Barta's bound for the XY model on a triakis tetrahedron

For 8 spins 1/2, H = Σ (−SᵢˣSⱼˣ − SᵢʸSⱼʸ) over 18 bonds: the path 1–2–…–8, 1–4, 1–7, 2–4, 2–6, 2–7, 2–8, 3–6, 4–6, 4–7, 5–7, 6–8. Bound the lowest energy E with total Sᶻ = 0, and the step from E to the lowest energy with Sᶻ = 1.

Bounds are rounded outwards (lower ones down, upper ones up) unless marked “about”, and the stars' minima are rounded down. Errors and the step's range come from the printed bounds.

Every exchange element is −1/2, though the graph has odd loops, so E ≥ min Hψ/ψ for any ψ > 0 on the 70 configurations with 4 spins down. If a counts antiparallel bonds, ψ = 1 has Hψ/ψ = −0.5a. As a is at most 12 and averages 18×2×4×4/(8×7) = 72/7, −6 ≤ E ≤ −5.142.

Take ψ = tᵃ with t = 1.12. Exchanging an antiparallel bond's spins adds −½t^(the change in a) to the diagonal energy. The worst configuration at each a:
a | configurations | down spins of the worst | Hψ/ψ
12 | 8 | {2,4,6,7} | −½(12t⁻¹) ≥ −5.358
11 | 24 | {1,2,3,5} | −½(3t + 2 + 4t⁻¹ + t⁻² + t⁻³) ≥ −5.221
10 | 24 | {1,2,4,5} | −½(t² + 4t + 2 + 2t⁻¹ + t⁻²) ≥ −5.159
9 | 8 | {1,3,4,5} | −½(3t² + 6t) ≥ −5.242
8 | 6 | {1,2,3,4} | −½(4t³ + 4t²) ≥ −5.319
So E ≥ −5.358. Raising t worsens the row a = 8, and lowering it a = 12. Numerically, those values of a hold 5.1% and 16% of the true state's weight.

For comparison, a star of d bonds with Sᶻ = m has its lowest level at −Δ/4 − ½√((d+1)²/4 + (Δ² − 1)m²) if |m| ≤ (d − 1)/2, where Δ = 0 is the zz coupling. Its polarized states, at Δd/4, lie higher. H is half the sum of the stars of 3 and 6 bonds around every site, with the minima −4/4 and −½√(3.5² − 1×0.5²), so E ≥ ½(−4×1 − 4×1.733) = −5.466.

The eigenvector certifies −5.20708 ≤ E ≤ −5.20707. Barta's and Rayleigh's bounds, each optimized, with parameters counted after symmetry and errors relative to that upper end:
  tᵃ (1 parameter): −5.347 (2.7%) and −5.20658 (0.0094%)
  a factor per bond (2 parameters): −5.249 (0.81%) and −5.20694 (0.0025%)
  + pairs at distance 2 (2 parameters): −5.249 (0.81%) and −5.20694 (0.0025%)
Rayleigh's best t is about 1.119, and at its unrounded value Barta's bound is about −5.36.

With 3 spins down, such functions give [−4.952, −4.92899]. So by them alone the step lies between −4.952 + 5.20694 = 0.25494 and −4.92899 + 5.249 = 0.32001. That sector's eigenvector certifies [−4.92914, −4.92913], and the two eigenvectors narrow the difference to [0.27793, 0.27795].